The saturation field of the Hubbard model on a chain with triangles, 7-rings and four sites per cell

Spin-½ electrons move on an infinite one-dimensional lattice with sites A, B, C and D in each cell. Each cell's bonds, with the far end's cell offset in brackets, are of four types:
  α: B–C, C–D
  β: B–D
  γ: A–B(1), D–A(1)
  δ: B–D(1)
Coordination numbers are 2 for A and C, and 4 for B and D.

  H = −Σ_bonds t T_ij + Σ_sites U d_i,

with T_ij = Σ_σ (c†_iσ c_jσ + h.c.), n_i = n_i↑ + n_i↓ and d_i = n_i↑ n_i↓. Here t = 1 and U = 16. There is n = 1 electron per site. A field adds −ω times the total Sᶻ. What is the least ω = ω_c at which the state with all spins up is a ground state?

Bounds are rounded outwards (lower ones down, upper ones up), and Lanczos's values of Δ up. Percentages come from the printed bounds.

A lower bound on ω_c. The polarized state cannot hop, and is an eigenstate of H with energy 0 per site. If one flipped spin changes H by Δ, a dilute gas of them wins for ω < −Δ. Apply S⁻_B − S⁻_D, summed over the cells R with phase exp(ikR) at k = 0. Lanczos's recursion from this state has the diagonal elements 0, 16, 16, 16, 16 and squared couplings 12, 28/3, 1279/168, ≈5.0145. Numbers marked ≈ are rounded from exact fractions, which the later steps use. Two vectors give Δ = 8 − √(64 + 12) ≤ −0.7177, and further ones −0.7414, −0.7421 and −0.7421.
A larger basis has every configuration, up to translation, that H reaches in a few steps from a flip within one site. With 144 of them, the lowest Δ is about −0.742 at k = 0, −0.759 at π/6, −0.768 at π/4, −0.768 at π/3, −0.732 at π/2, −0.657 at 2π/3, −0.628 at 5π/6 and −0.648 at π. At k = π/4, the best of 13 values scanned, the proved bounds are:
steps | configurations | ω_c is at least
1 | 16 | 0.7464
2 | 38 | 0.7676
3 | 76 | 0.7682
Going on to 368 configurations adds nothing at this precision.
The flip can also fall apart. A hole at k = π/3 changes H by at most −2.5576, and a distant down electron at k = 0 by at most 12.7640, which together prove nothing.

An upper bound. Spread the terms of one cell of H − ωSᶻ − μ Σ n_i over equivalent places in a cluster operator h, or in several (I, II, …). The whole is then a positive sum of symmetric copies of these, so if all spins up is lowest in each, it is an exact ground state. The table has the least ω for which this was proved, with each type of term's total shared equally and with the shares optimized. In equal sharing, each of several clusters counts once for every symmetric copy that it has per cell. The equivalent sites are B ~ D. Sites are named by position, so B1 is site B of cell 1.
row | sites | bonds | equal weights | optimized | excess over 0.7682 | seconds
(a) | B0 D0; B0 C0; B0 D1; A0 B1 | 1β; 1α; 1δ; 1γ | 3.314 | 2.199 | 186% | 0.1
(b) | B0 C0 D0; A0 B1 D2 | 2α 1β; 1γ 1δ | 2.444 | 1.456 | 90% | 0.2
(c) | A0 B1 C1 D1; B0 C0 D0 D1 | 2α 1β 1γ; 2α 1β 1δ | 2.460 | 1.273 | 66% | 0.5
(d) | A0 B0 B1 C1 D1 | 2α 1β 1γ 1δ | 1.769 | 1.226 | 60% | 0.3
(e) | A0 B1 C1 D1 D2 | 2α 1β 1γ 1δ | 1.987 | 0.971 | 26% | 0.2
(f) | A0 B0 C0 D0 B1 D1 | 2α 2β 1γ 1δ | 1.887 | 1.263 | 64% | 0.8
(g) | B0 B1 C1 D1 A2 B3 | 2α 1β 2γ 1δ | 1.945 | 0.879 | 14% | 0.9
(h) | A0 B0 C0 D0 B1 C1 D1 | 4α 2β 1γ 1δ | 1.974 | 1.221 | 59% | 3
(i) | A0 B0 B1 C1 D1 A2 D2 | 2α 1β 2γ 2δ | 1.986 | 0.897 | 17% | 2

Row (a), with sites numbered from 1 as listed, has bonds β 12 in I, α 12 in II, δ 12 in III and γ 12 in IV. At ω = 2.2 and μ = 6.774, take
  h on I = −T_12 + 13.46(d_1 + d_2)/2 − 10.063(n_1 + n_2)/2 − 1.1(Sᶻ_1 + Sᶻ_2)/2.
  h on II = −2 T_12 + 2.541 d_1 + 16 d_2 − 0.045 n_1 − 6.774 n_2 − 1.1 Sᶻ_1 − 2.2 Sᶻ_2.
  h on III = −T_12 + 13.458(d_1 + d_2)/2 − 3.395(n_1 + n_2)/2 − 1.1(Sᶻ_1 + Sᶻ_2)/2.
  h on IV = −2 T_12 + 16 d_1 + 2.541 d_2 − 6.774 n_1 − 0.045 n_2 − 2.2 Sᶻ_1 − 1.1 Sᶻ_2.
All spins up has −10.613, −8.469, −3.945 and −8.469. With Sᶻ lower by ½, 1, 3/2, … the lowest levels exceed that by about 0.97, 0.0005, 1.52, 1.10 on I; 0.08, 0.001, 2.20, 3.30 on II; 0.97, 0.0004, 1.52, 1.10 on III; 0.08, 0.001, 2.20, 3.30 on IV. So ω_c ≤ 2.2. The table's 2.199 has a separate certificate, not shown, with less rounded coefficients.

Row (b) has bonds α 12 23, β 13 in I and γ 12, δ 23 in II. At ω = 1.46 and μ = 7.837, take
  h on I = −2(T_12 + T_23)/2 − T_13 + 14.273(d_1 + d_3)/2 + 16 d_2 − 7.134(n_1 + n_3)/2 − 7.837 n_2 − 1.376(Sᶻ_1 + Sᶻ_3)/2 − 1.46 Sᶻ_2.
  h on II = −2 T_12 − T_23 + 16 d_1 + 17.95 d_2 − 0.223 d_3 − 7.837 n_1 − 8.647 n_2 + 0.107 n_3 − 1.46 Sᶻ_1 − 1.096 Sᶻ_2 − 0.448 Sᶻ_3.
All spins up has −16.389 and −17.879. The levels exceed that by about 2.60, 0.002, 2.96, 0.99, 4.70, 2.84 on I; 0.002, 0.003, 0.34, 0.70, 2.55, 3.00 on II. So ω_c ≤ 1.46. The table's 1.456 has a separate certificate.

Row (e) has bonds α 23 34, β 24, γ 12, δ 25. At ω = 0.98 and μ = 7.229, take
  h = −1.276 T_23 − 0.724 T_34 − T_24 − 2 T_12 − T_25 + 16 d_1 + 29.546 d_2 + 1.92 d_4 + 0.534 d_5 + 16 d_3 − 7.229 n_1 − 13.979 n_2 − 0.547 n_4 + 0.068 n_5 − 7.229 n_3 − 0.98 Sᶻ_1 − 1.271 Sᶻ_2 − 0.389 Sᶻ_4 − 0.3 Sᶻ_5 − 0.98 Sᶻ_3.
All spins up has −30.876. The levels exceed that by about 0.003, 0.007, 0.06, 0.21, 0.51, 0.71, 1.55, 1.72, 3.62, 3.92. So ω_c ≤ 0.98. The table's 0.971 has a separate certificate.

Row (g) has bonds α 23 34, β 24, γ 45 56, δ 14. At ω = 0.89 and μ = 7.653, take
  h = −0.73 T_23 − 1.27 T_34 − T_24 − 1.452 T_45 − 0.548 T_56 − T_14 + 16 d_5 + 0.939 d_1 + 2.036 d_2 + 29.057 d_4 − 0.032 d_6 + 16 d_3 − 7.653 n_5 − 0.399 n_1 − 0.881 n_2 − 14.041 n_4 + 0.015 n_6 − 7.653 n_3 − 0.89 Sᶻ_5 − 0.293 Sᶻ_1 − 0.387 Sᶻ_2 − 0.99 Sᶻ_4 − 0.11 Sᶻ_6 − 0.89 Sᶻ_3.
All spins up has −32.392. The levels exceed that by about 0.002, 0.006, 0.02, 0.05, 0.21, 0.23, 0.83, 0.92, 1.74, 1.85, 3.45, 3.56. So ω_c ≤ 0.89. The table's 0.879 has a separate certificate.

Row (g) is best, and equal weights reach only 1.769. Result: 0.7682 ≤ ω_c ≤ 0.879. So no larger complex can lie more than 0.1108 per flip below the best of the trial states. The upper bound comes from the separate certificate for row (g).